Building Bazley's bound for ¹Σg⁺, ³Σu⁺ and ¹Σu⁺ in F₂¹⁶⁺ at R = 0.4 bohr

Two electrons move in the continuum around fixed nuclei: F(1) and F(2) are a distance R apart, where R = 0.4. In atomic units Ĥ = h₁ + h₂ + 1/r₁₂, with h = −∇²/2 − 9/r_F(1) − 9/r_F(2). Energies omit the nuclear repulsion, 81/0.4 = 202.5. The point group is D∞h, of whose rotations about the z axis only multiples of 45° are used to sort the states. In each of the sectors ¹Σg⁺ (totally symmetric), ³Σu⁺ (transforming like z) and ¹Σu⁺, the levels are E₀ ≤ E₁ ≤ …, with each multiplet counted once. Which configurations carry the lower bound on E₀?

Bounds are rounded outwards (lower ones down, upper ones up). Gaps and percentages come from the printed numbers.

The states of h below −13.9 are counted by the eigenvalues above 1 of its Birman–Schwinger kernel. Expanding that in 1300 Sturmians, with a bound on the rest, shows that eigenvalue number 14 is at most 0.947, so there are only 13: 3×σg + 2×σu + 2×πu + πg + δg. Gaussian orbitals |i⟩ approximate those, and 2×σg + πg + σu + πu more, marked °, allow for correlation. Bounds on their residuals prove h ≥ Σ eᵢ|i⟩⟨i| − 13.9(1 − P), where P projects on all 20. These are the main ones used below, with their radius about the centre of charge and their e:

orbital | √⟨r²⟩ | e
1σg | 0.243 | −67.679
1σu | 0.280 | −56.740
2σg | 0.600 | −24.269
3σg | 0.48 | −22.244
2σu | 0.70 | −20.138
4σg° | 0.56 | −10.721
5σg° | 0.46 | −8.772
3σu° | 0.55 | −5.720

Without repulsion a configuration has its bare energy, the sum of its e. A state with an electron outside P is only known to lie above −67.679 − 13.9 = −81.579, a ceiling on every bound from these orbitals. Bazley's projection restores part of the repulsion: by Cauchy–Schwarz, 1/r₁₂ is at least the operator that is (Q r₁₂ Q)⁻¹ on a set Q of configurations and 0 elsewhere, so that replacement lowers every level. A bound is set either by an eigenvalue of the matrix inside Q or by something left outside. Q starts from the lowest configuration. Each later step adds the lowest one outside if that holds the bound down, and otherwise the one that gains most at that step. The first few give a certificate: with their bare energies D on a diagonal and a rounded matrix M ≥ Q r₁₂ Q, completing squares in D + M⁻¹ − x leaves as many negative ones as there are eigenvalues below x. That is done with the exact M⁻¹ and shown rounded, without terms under 0.0005, and rounding M and x can leave it a little below the table's row for the same configurations. The conclusions use each table's last row, and not these short certificates.

¹Σg⁺ has 5·6/2 (σg⊗σg) + 3·4/2 (σu⊗σu) + 3·4/2 (πu⊗πu) + 2·3/2 (πg⊗πg) + 1·2/2 (δg⊗δg) = 31 configurations. From above, 128 correlated Gaussians give −131.1794, which leaves 4.1786 to recover from bare (1σg)².

added to Q | its bare energy | bound set by | E₀ ≥ | recovered
(1σg)² | −67.679 − 67.679 = −135.358 | Q's matrix | −132.150 | 76.8%
(1σu)² | −56.740 − 56.740 = −113.480 | Q's matrix | −131.862 | 83.7%
1σg 2σg | −67.679 − 24.269 = −91.948 | Q's matrix | −131.783 | 85.6%
1σg 4σg° | −67.679 − 10.721 = −78.400 | Q's matrix | −131.688 | 87.8%
1σu 3σu° | −56.740 − 5.720 = −62.460 | Q's matrix | −131.664 | 88.4%
1σu 2σu | −56.740 − 20.138 = −76.878 | Q's matrix | −131.628 | 89.3%
1σg 5σg° | −67.679 − 8.772 = −76.451 | Q's matrix | −131.603 | 89.9%
all 31 |  | Q's matrix | −131.458 | 93.3%

For the first three, with x = −131.803:

rows of M | rows of M⁻¹, to four decimals | diagonal of D + M⁻¹ − x
0.313  −0.102  −0.068 | 3.6072  1.0182  0.3704 | 0.0522
−0.102  0.353  0.023 | 1.0182  3.1274  −0.0045 | 21.4504
−0.068  0.023  0.599 | 0.3704  −0.0045  1.7117 | 41.5667

The quadratic form is about 41.567(v₃ + 0.009v₁)² + 21.450(v₂ + 0.047v₁)² + 0.0005v₁². Outside Q nothing is below 1σg 3σg at −89.923, so E₀ ≥ −131.803, against the table's −131.783.

³Σu⁺ has 5·3 (σg⊗σu) + 3·2 (πu⊗πg) = 21 configurations. From above, 128 correlated Gaussians give −121.8745, which leaves 2.5445 to recover from bare 1σg 1σu.

added to Q | its bare energy | bound set by | E₀ ≥ | recovered
1σg 1σu | −67.679 − 56.740 = −124.419 | Q's matrix | −122.128 | 90.0%
1σu 3σg | −56.740 − 22.244 = −78.984 | Q's matrix | −122.091 | 91.5%
1σu 4σg° | −56.740 − 10.721 = −67.461 | Q's matrix | −122.059 | 92.7%
1σu 2σg | −56.740 − 24.269 = −81.009 | Q's matrix | −122.004 | 94.9%
1σu 5σg° | −56.740 − 8.772 = −65.512 | Q's matrix | −121.990 | 95.5%
1σg 2σu | −67.679 − 20.138 = −87.817 | Q's matrix | −121.974 | 96.1%
1σg 3σu° | −67.679 − 5.720 = −73.399 | Q's matrix | −121.952 | 97.0%
all 21 |  | Q's matrix | −121.923 | 98.1%

For the first three, with x = −122.062:

rows of M | rows of M⁻¹, to four decimals | diagonal of D + M⁻¹ − x
0.437  −0.063  −0.054 | 2.3609  0.2917  0.2470 | 0.0039
−0.063  0.537  −0.032 | 0.2917  1.9047  0.1384 | 44.9827
−0.054  −0.032  0.554 | 0.2470  0.1384  1.8371 | 56.4381

The quadratic form is about 56.438(v₃ + 0.004v₁ + 0.002v₂)² + 44.982(v₂ + 0.006v₁)² + 0.0009v₁². Outside Q nothing is below 1σg 2σu at −87.817, so E₀ ≥ −122.062, against the table's −122.059.

¹Σu⁺ has 5·3 (σg⊗σu) + 3·2 (πu⊗πg) = 21 configurations. From above, 128 correlated Gaussians give −118.6971, which leaves 5.7219 to recover from bare 1σg 1σu.

added to Q | its bare energy | bound set by | E₀ ≥ | recovered
1σg 1σu | −67.679 − 56.740 = −124.419 | Q's matrix | −120.109 | 75.3%
1σg 2σu | −67.679 − 20.138 = −87.817 | Q's matrix | −120.026 | 76.8%
1σg 3σu° | −67.679 − 5.720 = −73.399 | Q's matrix | −119.883 | 79.3%
1σu 5σg° | −56.740 − 8.772 = −65.512 | Q's matrix | −119.768 | 81.3%
1σu 3σg | −56.740 − 22.244 = −78.984 | Q's matrix | −119.638 | 83.6%
1σu 2σg | −56.740 − 24.269 = −81.009 | Q's matrix | −119.559 | 84.9%
1σu 4σg° | −56.740 − 10.721 = −67.461 | Q's matrix | −119.533 | 85.4%
all 21 |  | Q's matrix | −119.352 | 88.6%

For the first three, with x = −119.904:

rows of M | rows of M⁻¹, to four decimals | diagonal of D + M⁻¹ − x
0.233  −0.056  −0.046 | 4.5308  0.5166  0.5815 | 0.0158
−0.056  0.687  −0.174 | 0.5166  1.6513  0.6064 | 33.7383
−0.046  −0.174  0.513 | 0.5815  0.6064  2.2071 | 48.7121

The quadratic form is about 48.712(v₃ + 0.012v₁ + 0.012v₂)² + 33.731(v₂ + 0.015v₁)² + 0.0012v₁². Outside Q nothing is below the ceiling at −81.579, so E₀ ≥ −119.904, against the table's −119.883.

Taking out of the full Q every configuration with an orbital of one symmetry lowers the bounds by:

orbitals | ¹Σg⁺ | ³Σu⁺ | ¹Σu⁺
σg | 3.900 (to bare (1σg)²) | 2.496 (to bare 1σg 1σu) | 5.067 (to bare 1σg 1σu)
σu | 0.396 | 2.496 (to bare 1σg 1σu) | 5.067 (to bare 1σg 1σu)
πu | 0.082 | 0.012 | 0.109
πg | 0.019 | 0.012 | 0.109
δg | under 0.001 | unused | unused

The full bounds took 5.4 s. In the vector that attains each (uncertified), the slack comes from the projected repulsion and from replacing h by e. Those two parts reach from the unrounded bound up to that vector's own true energy, and so need not add up to the gap to the Gaussians' upper bound. That gap is also given relative to the ionization energy (the ion's ground energy, from a separate trial function, less this level's upper bound: −67.674 + 131.179 = 63.505 for ¹Σg⁺, −67.674 + 121.874 = 54.200 for ³Σu⁺, −67.674 + 118.697 = 51.023 for ¹Σu⁺).

sector | leading weights | true − projected repulsion | ⟨h₁ + h₂⟩ − bare | gap
¹Σg⁺ | (1σg)² 0.995, (1σu)² 0.0036, 1σg 2σg 0.00023 | 4.0754 − 3.7955 = 0.2799 | 0.0134 | 0.2786 (0.44%)
³Σu⁺ | 1σg 1σu 0.999 | 2.5219 − 2.4855 = 0.0364 | 0.0135 | 0.0485 (0.089%)
¹Σu⁺ | 1σg 1σu 0.998, 1σg 2σu 0.00043, 1σg 3σu° 0.00026 | 5.6661 − 5.0054 = 0.6607 | 0.0239 | 0.6549 (1.3%)